Hexadecapole sum rules for the m = 3 state of planar hydrogen, and the bounds that they give

In atomic units and the continuum, H = −½∇² − 1/r in the plane, and ψ is its nodeless state with m = 3, of energy E = −2/49. The operator W = (x + iy)⁴ raises its angular momentum by 4. Let w be the weights of the normalized Wψ on the levels of H, continuum included, and ω their energies above E, in units of 2|E|. From the sums t_k = Σw/ωᵏ, bound P = Σwω/(ω² − ν²), this channel's part of the response at the real frequency ν = 1/3; and the weight w₁ of the lowest line. Bounds are rounded outwards. Widths are taken from the printed bounds; other table entries, intermediate steps and diagnostics use unrounded values.

With s = 2r/7, the reduced radial function of Wψ is g = s^(15/2) e⁻ˢ, with the moments ⟨s⁻²⟩ = 2/105, ⟨s⁻¹⟩ = 2/15, ⟨s⟩ = 8, ⟨s²⟩ = 68 and ⟨s³⟩ = 612. In its channel, K = (H − E)/(2|E|) acts as K sʲg = [(j + 4)sʲ⁻¹ − ½j(j + 14)sʲ⁻²]g. Its lowest levels are ω₁ = ½(1 − (7/15)²) = 88/225 and ω₂ = ½(1 − (7/17)²) = 120/289, and the continuum starts at ½. Since Kg = 4g/s, t₋₁ = 8/15 and t₋₂ = 32/105.

Inverse powers stay polynomial (Dalgarno–Lewis). Matching from the top power down gives K⁻¹g = (3/8 + s/5)g, K⁻²g = (109/320 + 109s/600 + s²/30)g and K⁻³g = (115807/268800 + 115807s/504000 + 1273s²/25200 + s³/210)g. So t₁ = 3/8 + 8/5 = 79/40, t₂ = ‖K⁻¹g‖²/‖g‖² = 9/64 + 6/5 + 68/25 = 6497/1600, and likewise t₃ = 1654733/192000, t₄ = 432379337/23040000 and t₅ ≈ 41.72873. All sums to t₁₈ take 34 ms in exact arithmetic. They are moments in u = 1/ω, which lies between 0 and 225/88. Gauss's rule with k free nodes matches 2k moments, and Radau's, with one more node fixed, matches 2k + 1. If a function's next derivative keeps one sign, so does the error of either.

P is the integral of v/(1 − v/9) over v = u², with weights wω whose moments are t₋₁, t₁, t₃, …; these rules are its Padé approximants. The mean is t₁/t₋₁ = 237/64, and the function is convex, so P ≥ (79/40)/(1 − 79/192) = 1896/565 ≈ 3.355. The variance of v is 62627/25600. All derivatives are positive, so a node at the end, 1/ω₁² = 50625/7744, gives an upper bound. It takes the share 0.23345 and leaves the rest at 2.8400, so P ≤ (8/15)(0.23345×23.891 + 0.76655×4.1493) ≈ 4.671.
k | last sum used | Gauss | Radau | width/P
1 | t₃ | 3.35 | 4.68 | 31%
2 | t₇ | 4.15 | 4.30 | 3.5%
3 | t₁₁ | 4.253 | 4.269 | 0.38%
4 | t₁₅ | 4.2648 | 4.2663 | 0.035%
The closed-form spectrum gives P = 4.26606 to six digits (uncertified).

Under the weights w, u has mean 79/40 and variance 6497/1600 − (79/40)² = 4/25. Cantelli's inequality limits the line at u₁ = 225/88 to w₁ ≤ (4/25)/(4/25 + (32/55)²) = 121/377 ≈ 0.3210. Every other state has u ≤ u₂ = 289/120, where u(u − u₂) ≤ 0. So w₁ ≥ (t₂ − u₂t₁)/(u₁(u₁ − u₂)) = (−167/240)/(735/1936) = −20207/11025 ≈ −1.833, which says nothing. Higher rungs use the best p(u)² of degree 2k from above, and u(u − u₂)p(u)² from below.
k | last sum used | lower | upper | width/w₁
1 | t₂ | 0 | 0.321 | 310%
2 | t₄ | 0 | 0.183 | 177%
3 | t₆ | 0.046 | 0.136 | 87%
4 | t₈ | 0.088 | 0.117 | 28%
5 | t₁₀ | 0.0992 | 0.1088 | 9.3%
6 | t₁₂ | 0.1021 | 0.1055 | 3.3%
The closed-form spectrum gives w₁ = 0.103386 to six digits (uncertified).